The first electron miniband of an InGaAs-based superlattice with four layers in 12.5 nm

At zero in-plane momentum, an electron's envelope u(z) has H = −(d/dz) p (d/dz) + V, with p = (38.1/m) meV nm² for a relative mass m. These model layers repeat without end:

layer | material | d (nm) | V (meV) | m
1 | In0.52Al0.48As | 3 | 520 | 0.075
2 | In0.53Ga0.47As | 3.5 | 0 | 0.043
3 | In0.52Al0.48As | 2.5 | 520 | 0.075
4 | In0.53Ga0.47As | 3.5 | 0 | 0.043

Enclose miniband 1 for all Bloch vectors, in meV.

All bounds are rounded outwards (lower ones down, upper ones up). Widths, gaps and percentages come from the printed bounds.

A free (Neumann) cut lets u jump, so it can only lower the levels. A hard (Dirichlet) one forces u = 0, and can only raise them. Neither leaves any dependence on the Bloch vector. Cutting all four interfaces leaves boxes with levels V + p(jπ/d)², from j = 0 if free and j = 1 if hard. Here p ≈ 508, 886, 508, 886 and pπ²/d² ≈ 557, 714, 802, 714. Rounded outwards, the free levels start 0, 0 and the hard ones 714, 714.

Cutting through the middles of layers 1 and 3 leaves two wells.

between layers | lowest free levels ≥ | lowest hard levels ≤
1 and 3 | 160.8, 589.2 | 213.1, 902.3
3 and 1 | 160.8, 589.2 | 213.1, 902.3

Sorted, these put miniband 1 in [160.8, 213.1] and miniband 2 above 160.8, which doesn't separate them.

Each level is certified by a count. A layer's solution with end values u and w gives ⟨H − E⟩ = a(u² + w²) − 2buw, where q = √(|E − V|/p), a = pq cot qd and b = pq/sin qd (hyperbolic if E < V). Adding these forms gives an exact Schur complement, a cyclic matrix in which neighbouring interfaces couple by −b (the last by +b if u is antiperiodic). So the levels below E number Σ ⌊qd/π⌋, over layers with E > V, plus that matrix's negative pivots (Wittrick–Williams).

By Floquet theory the bottom of miniband 1 is the first periodic level. At E = 160.8, with p and q unrounded in the later columns:

layer | E − V | q | qd | a | b
1 | −359.2 | 0.8409 | 2.523 | 432.706 | 69.002
2 | 160.8 | 0.4260 | 1.491 | 30.177 | 378.665
3 | −359.2 | 0.8409 | 2.102 | 440.117 | 105.970
4 | 160.8 | 0.4260 | 1.491 | 30.177 | 378.665

From the interface before layer 1, the diagonal is 462.883, 462.883, 470.294, 470.294 and the corner entry −378.665. These rounded entries have pivots 463, 453, 153, 0.57, of the same signs as the exact ones, so the count is 0 + 0 = 0 and the bottom is above 160.8.

The top of miniband 1 is the first antiperiodic level. At E = 178.8:

layer | E − V | q | qd | a | b
1 | −341.2 | 0.8195 | 2.459 | 422.468 | 71.760
2 | 178.8 | 0.4492 | 1.572 | −0.581 | 398.027
3 | −341.2 | 0.8195 | 2.049 | 430.393 | 109.127
4 | 178.8 | 0.4492 | 1.572 | −0.581 | 398.027

From the interface before layer 1, the diagonal is 421.887, 421.887, 429.812, 429.812 and the corner entry 398.027. These rounded entries have pivots 422, 410, 43.1, −0.49, of the same signs as the exact ones, so the count is 0 + 1 = 1 and the top is below 178.8.

Bisecting on the same count gives the levels for each choice of cut:

cut at | bottom ≥ | top ≤ | excess over the last row's width | time
every interface | 0 | 714 | 3884% | –
every barrier | 160.8 | 213.1 | 192% | 0.1 s
middle of layer 1 only | 160.84 | 178.76 | none to these digits | 56 ms on average
middle of layer 2 only | 160.3 | 183.8 | 31% | –
middle of layer 3 only | 160.8 | 189.0 | 57% | –
middle of layer 4 only | 160.3 | 183.8 | 31% | –
no cut | 160.84 | 178.76 | – | 30 ms

With no cut, the bottom is also at most 160.85 and the top at least 178.75, so the width lies in [17.90, 17.92]. Miniband 2 starts in [188.98, 188.99], so the gap above lies in [10.22, 10.24].